SU(2) electrons at fillings 1/5, 9/10 and 4/3 of graphene's N = 1 Landau level, with Yukawa repulsion

Electrons with two degenerate flavours on the infinite plane are confined to graphene's N = 1 Landau level, with ν particles per flux quantum. Lengths are in magnetic lengths ℓ, and energies in e²/ℓ. The pair potential is v(r) = exp(−0.2r)/r, with transform v̂(k) = 2π/√(k² + 0.04). The level's form factor is F = 1 − (1/4)x, with x = k². We bound ε, the least interaction energy per particle less the uniform mean field, over all flavour states, in this projected model.

Bounds are rounded outwards: lower ones and their terms down, and upper ones (the trial states' energies) up. Gaps and percentages come from the printed numbers.

The guiding centres Rⱼ have a structure factor s = ⟨|Σⱼ exp(ik·Rⱼ)|²⟩/N ≥ 0, averaged over angles and without the mean density's peak. Write x = k² and [f] = ∫s f exp(−x/2) dx. A particle has on average aₘ = 2ν − 2(−1)ᵐ + [Lₘ] ≥ 0 partners of relative angular momentum m, with Laguerre's Lₘ(x). Swapping a pair's flavours gives −(−1)ᵐ, so the SU(2) generators' structure factor, also nonnegative, has moments [Lₘ]′ = 3 − (3/2)aₘ for even m and −3 + (1/2)aₘ for odd m. Pairs of holes can't be negative in number either, so aₘ ≥ 12 − 12/ν for odd m and 4 − 4/ν for even m. With U = (1 − (1/4)x)² v̂/(4π), ε = ε₀ + [U]/2, where ε₀ = −½∫U exp(−x/2) dx = −0.34648, rounded down. Since s ≥ 0, any W ≤ U has [W] ≤ [U], and any Y ≥ 0 has [Y] ≥ 0. A certificate is a W whose moment the constraints bound from below. Interval arithmetic proves each inequality for all x > 0.

ν = 1/5.
W = 0.2805L₀ + 0.133L₁ + 0.058L₂ + 0.014L₃ = 0.4855 − 0.291x + 0.1x²/2 − 0.014x³/6 ≤ U
Y = 0.001L₀ ≥ 0

x | 0.5 | 1 | 1.8 | 4 | 7.6 | 10 | 15
U | 0.5209 | 0.2758 | 0.1115 | 0 | 0.1465 | 0.3550 | 0.9750
W | 0.3522 | 0.2422 | 0.1101 | −0.0278 | 0.1376 | 0.2422 | −0.5045
Y | 0.0010 | 0.0010 | 0.0010 | 0.0010 | 0.0010 | 0.0010 | 0.0010

So [W] − [Y]′ = 0.38 − 0.971ν + 0.282a₀ + 0.133a₁ + 0.058a₂ + 0.014a₃, and ε ≥ −0.34648 + 0.09290 = −0.25358.

ν = 9/10. No short certificate was found that gains much.

ν = 4/3. No short certificate was found that gains much.

Upper bounds come from Hartree–Fock states with full flavours and one partly filled. Uniform occupation f of a flavour gives its particles fε₀. One crystal with nearly the same aₘ as another is left out.

State | ν = 1/5 | ν = 9/10 | ν = 4/3
uniform occupation | −0.0692 | −0.3118 | −0.2887
stripes | −0.1885 (period 4.9) | −0.3221 (period 6.3) | −0.3190 (period 4.3)
triangular Wigner crystal | −0.2247 | −0.3251 (of holes) | −0.3260
triangular crystal of 2-particle bubbles | −0.1326 | – | −0.3149
triangular crystal of 3-particle bubbles | – | – | −0.3028

Optimized lower bounds follow, first from the pair constraints up to a given m, and last with one group of them left out.

Constraints | ν = 1/5 | ν = 9/10 | ν = 4/3 | Time
s ≥ 0 alone | −0.3465 | −0.3465 | −0.3465 | –
m ≤ 1 | −0.3112 | −0.3465 | −0.3465 | 0.03 s
m ≤ 3 | −0.2503 | −0.3465 | −0.3465 | 0.05 s
m ≤ 5 | −0.2416 | −0.3465 | −0.3465 | 0.06 s
m ≤ 7 | −0.2402 | −0.3465 | −0.3465 | 0.09 s
m ≤ 11 | −0.2402 | −0.3465 | −0.3465 | 0.1 s
m ≤ 15 | −0.2401 | −0.3465 | −0.3465 | 0.2 s
m ≤ 19 | −0.2400 | −0.3465 | −0.3465 | 0.2 s
m ≤ 19 without aₘ ≥ 0 | −0.3465 | −0.3465 | −0.3465 | –
m ≤ 19 without the flavour channel | −0.2400 | −0.3465 | −0.3465 | –
m ≤ 19 without hole pairs | – | – | −0.3465 | –

With gaps relative to the best trial energy:
At ν = 1/5, −0.2400 ≤ ε ≤ −0.2247 (6.8%); at maximal polarization, the pair constraints of the one partly filled flavour give ε ≥ −0.2399.
At ν = 9/10, −0.3465 ≤ ε ≤ −0.3251 (6.6%); at maximal polarization, the pair constraints of the one partly filled flavour give ε ≥ −0.3256.
At ν = 4/3, −0.3465 ≤ ε ≤ −0.3260 (6.3%); at maximal polarization, the pair constraints of the one partly filled flavour give ε ≥ −0.3361.